Six quantum particles joined as a network of 12 bonds: bounds from springs

Six distinguishable particles of mass 1 move in the three-dimensional continuum at zero total momentum. They are bonded along 12, 13, 14, 15, 23, 24, 25, 34, 35, 45, 46, 56, and H = Σpᵢ²/2mᵢ + Σ_bonds v(r), with ħ = 1. Bound the ground-state energy E for v = ln r and v = r.

Bounds are rounded outwards (lower ones down, upper ones up), and the constants in their formulas in the safe direction. Percentages come from the printed numbers.

If the kinetic energy is at least Σap², with each p conjugate to its bond, then E is at least the sum of the lowest levels e(a) of ap² + v. The naive split divides each particle's 1/2m equally among its bonds. Any springs kr²/2 on the bonds give a split that wastes nothing: if their ground state has ⟨r²⟩ = (3/2)D on a bond, then a = kD²/2 and p = Σₗ⟨rₗ·r⟩pₗ/⟨r²⟩ (optimized Hall–Post). In the tables D, a and e are rounded down in turn, and sums count each bond of a row. For k = 1 the normal modes' z = ω² solve (z − 2)(z − 5)²(z − 6)² = 0, and are 2, 5, 5, 6, 6, so Σω = ΣD ≈ 10.79.
bonds | naive a | D | a
12, 13, 23 | 1/8 + 1/8 = 1/4 | 0.89442 | 0.39999
14, 15, 24, 25, 34, 35 | 1/8 + 1/10 = 9/40 | 0.86737 | 0.37616
45 | 1/10 + 1/10 = 1/5 | 0.81649 | 0.33332
46, 56 | 1/10 + 1/4 = 7/20 | 1.04064 | 0.54146

For v = ln r, scaling gives e(a) ≥ 1.04433 + (ln a)/2. The best springs obey k ∝ 1/D, solved by iteration (0.05 s) and rounded.
bond | naive e | e at k = 1 | tuned k | D | a | e
12 (×3) | 0.3511 | 0.5861 | 0.91 | 0.92947 | 0.39308 | 0.5774
14 (×6) | 0.2985 | 0.5554 | 0.95 | 0.89769 | 0.38277 | 0.5641
45 | 0.2396 | 0.4950 | 1 | 0.84818 | 0.35970 | 0.5330
46 (×2) | 0.5194 | 0.7375 | 0.71 | 1.20022 | 0.51138 | 0.7090
Summing over bonds gives E ≥ 4.1227 (naive), 7.0607 (k = 1) and 7.0678 (tuned k). Parabolas α + 0.614 kr²/2 that touch v lie above it, so envelope theory gives Σα + (3/2)Σω ≤ −2.4356 + 15.3104 × √0.614, and E ≤ 9.5614. A Gaussian with variances sD has ⟨H⟩ ≤ 3.8276/s + 6 ln s + 4.0446, so E ≤ 7.3475 at s = 0.638. Write it as exp(−ρ²/4s). Any function of this hyperradius ρ sees at most −1.0207∇² + 12 ln ρ − 11.794 in 15 dimensions, the operator that reproduces those terms, so E ≤ 7.2825. A sum of 50 Gaussians reaches 7.2081 (13 s).
Thus 7.0678 ≤ E ≤ 7.2081. Relative to ⟨T⟩ = 6, the three splits fall short by 51%, 2.5% and 2.3%, and the envelope misses by 39%. Tuning the springs closes 5% of the gap left at k = 1.

For v = r, scaling gives e(a) ≥ 2.3381 a^(1/3). The best springs obey k ∝ 1/√D, solved by iteration (0.05 s) and rounded.
bond | naive e | e at k = 1 | tuned k | D | a | e
12 (×3) | 1.472 | 1.72271 | 0.95 | 0.91382 | 0.39665 | 1.71790
14 (×6) | 1.422 | 1.68779 | 0.97 | 0.88376 | 0.37880 | 1.69173
45 | 1.367 | 1.62112 | 1 | 0.83189 | 0.34602 | 1.64145
46 (×2) | 1.647 | 1.90568 | 0.87 | 1.10328 | 0.52949 | 1.89154
Summing over bonds gives E ≥ 17.609 (naive), 20.72735 (k = 1) and 20.72861 (tuned k). Parabolas α + 0.864 kr²/2 that touch v lie above it, so envelope theory gives Σα + (3/2)Σω ≤ 7.317 + 15.750 × √0.864, and E ≤ 21.957. A Gaussian with variances sD has ⟨H⟩ ≤ 3.93732/s + 18.3852 √s, so E ≤ 20.789 at s = 0.568. Functions of its hyperradius see at most −1.04996∇² + 4.82676 ρ in 15 dimensions, so E ≤ 20.773. A sum of 50 Gaussians reaches 20.757 (15 s).
Thus 20.72861 ≤ E ≤ 20.757. Relative to the best upper bound, the three splits fall short by 15%, 0.14% and 0.14%, and the envelope misses by 5.8%. Tuning the springs closes 4% of the gap left at k = 1.